Particular solutions in a convex quadrilateral

The vertices are A(0, 0), B(4, 1), C(6, 2) and D(5, 4), anticlockwise. Enclose the lowest eigenvalues of the continuum −∇² with hard walls.

Bounds are rounded outwards (lower ones down, upper ones up), and the relative error ε is rounded up.

In polar coordinates about a corner, with θ = 0 on the next side and continuous across the polygon, write [ν] = J_ν(1.92r) sin νθ. If ν is a multiple of 180°/angle, this vanishes on both adjacent sides. The sum u of the terms below solves −∇²u = 1.92²u exactly, and is fitted to be small on the walls. Every fit starts from an accurate finite-element estimate of the level.

corner | angle | terms | r, θ at (4.2, 2.2) | value there
A | 24.62° | 0.08[7.310] | 4.741, 13.6° | 0.026
B | 167.47° | 1.36[1.075] + 0.69[2.150] + 0.61[3.224] − 0.24[4.299] − 0.77[5.374] − 0.7[6.449] − 0.36[7.524] | 1.217, 54.0° | 0.884
C | 90° | −0.16[2] + 0.16[4] − 0.07[6] | 1.811, 57.1° | −0.091
D | 77.91° | 0.35[2.310] + 0.32[4.621] + 0.08[6.931] | 1.970, 27.4° | 0.180

side | u at its midpoint, corner by corner | proved bound on its size along the side
AB | −0.0014 − 0.0044 = −0.0058 | 0.0063
BC | 0.0070 − 0.0063 = 0.0007 | 0.0063
CD | −0.0088 + 0.0104 = 0.0016 | 0.016
DA | −0.0057 − 0.0026 = −0.0083 | 0.015

On the disc of radius 0.9 about (4.2, 2.2), the angular mean of u is 0.999 J₀(1.92r), whose square integrates to 0.999²π×0.9²(J₀² + J₁²), with J₀ = 0.382 and J₁ = 0.579 at the rim. So ‖u‖ ≥ 1.10. Then ε = (wall maximum)√area/‖u‖ ≤ 0.016√8/1.10 ≤ 0.042, and Moler–Payne puts a level between 1.92²/(1 ± ε), in [3.53, 3.85]. It is λ₁, since finite elements prove λ₂ ≥ 6.01. Longer sums, with the wavenumber refitted, give:

terms | relative error ε | lower | upper | time
16 | 0.015 | 3.62 | 3.74 | 0.2 s
24 | 0.00018 | 3.6801 | 3.6815 | 0.2 s
32 | 2.4×10⁻⁵ | 3.68072 | 3.68091 | 0.3 s
40 | 2.4×10⁻⁶ | 3.680807 | 3.680826 | 0.3 s
48 | 2.2×10⁻⁷ | 3.6808155 | 3.6808172 | 0.4 s

With one corner left out and all 32 terms placed at the others, ε is 0.024 without B (ν = 1.075), 0.00039 without C (ν = 2), 0.00039 without D (ν = 2.310) and 1.1×10⁻⁵ without A (ν = 7.310).

Higher levels are enclosed in the same way, and numbered by finite-element bounds on their neighbours.

level | the one before ≤ | the next ≥ | ε, 48 terms | enclosure
2 | 3.69 | 8.93 | 6.6×10⁻⁷ | 6.0669637 to 6.0669719
3 | 6.07 | 11.4 | 4.7×10⁻⁶ | 9.039793 to 9.039879
4 | 9.04 | 12.3 | 0.00014 | 11.6547 to 11.6580